Anticommutation bounds for the XY model on a triangular bipyramid

With Pauli matrices X, Y, Z on 5 sites, H is the sum of
4XᵢXⱼ + YᵢYⱼ on i–j = 1–2, 1–3, 1–4, 1–5, 2–3, 2–4, 2–5, 3–4, 3–5
Bound its lowest eigenvalue E₀.

Bounds, including those on the stars' eigenvalues, are rounded outwards (lower ones down, upper ones up). Percentages come from the printed bounds.

The 18 terms alone give E₀ ≥ −9×4 − 9×1 = −45. If strings P anticommute in pairs, (Σ cP)² = Σ c². Split H into such groups, and add up their minima:
  4X₁X₂ + Y₂Y₄ ≥ −√17
  Y₁Y₂ + 4X₁X₄ ≥ −√17
  4X₁X₃ + Y₁Y₄ ≥ −√17
  Y₁Y₃ + 4X₁X₅ ≥ −√17
  Y₁Y₅ + 4X₂X₅ ≥ −√17
  4X₂X₃ + Y₃Y₄ ≥ −√17
  Y₂Y₃ + 4X₃X₅ ≥ −√17
  4X₂X₄ + Y₂Y₅ ≥ −√17
  4X₃X₄ + Y₃Y₅ ≥ −√17
So E₀ ≥ −9×√17 ≥ −37.108.

Or split H into stars, each with half of each of one site's bonds. Their lowest eigenvalues are at least −8.085 for {1,2,3} and −6.106 for {4,5}, so E₀ ≥ −36.467.

From above, take a stabilizer state with X₁X₂ = Y₁Y₂ = X₃X₄ = X₃X₅ = −1. The other 14 terms average 0, as each anticommutes with one of these (X₁X₃ with Y₁Y₂, Y₁Y₃ with X₁X₂, X₁X₄ with Y₁Y₂, Y₁Y₄ with X₁X₂, X₁X₅ with Y₁Y₂, Y₁Y₅ with X₁X₂, X₂X₃ with Y₁Y₂, Y₂Y₃ with X₁X₂, …). So E₀ ≤ −3×4 − 1 = −13.

Diagonalization certifies −13.24622 ≤ E₀ ≤ −13.24621. Relative to that upper bound, the groups are 180% off, the stars 175% and the stabilizer state 1.9%. A moment bound minimizes ⟨H⟩ requiring only ⟨O†O⟩ ≥ 0, for O in the span of 1 and:
  the 15 single Paulis (9 moments after symmetry): E₀ ≥ −17.501, 32% off
  the 18 terms, knowing only which anticommute (Lovász): E₀ ≥ −37.108, 180% off
  the terms, with their true products (15 moments): E₀ ≥ −14.363, 8.4% off
  + all strings on a site or bond (30 moments): E₀ ≥ −13.750, 3.8% off
  + products of touching terms (30 moments): E₀ ≥ −13.24622, <0.001% off
  + products of any two terms (30 moments, 0.1 s): E₀ ≥ −13.24622, <0.001% off

Uncertified means of each type of term:
term | Lovász | last relaxation | a ground state
XX | −0.970 | −0.326 | −0.327
YY | −0.243 | −0.165 | −0.165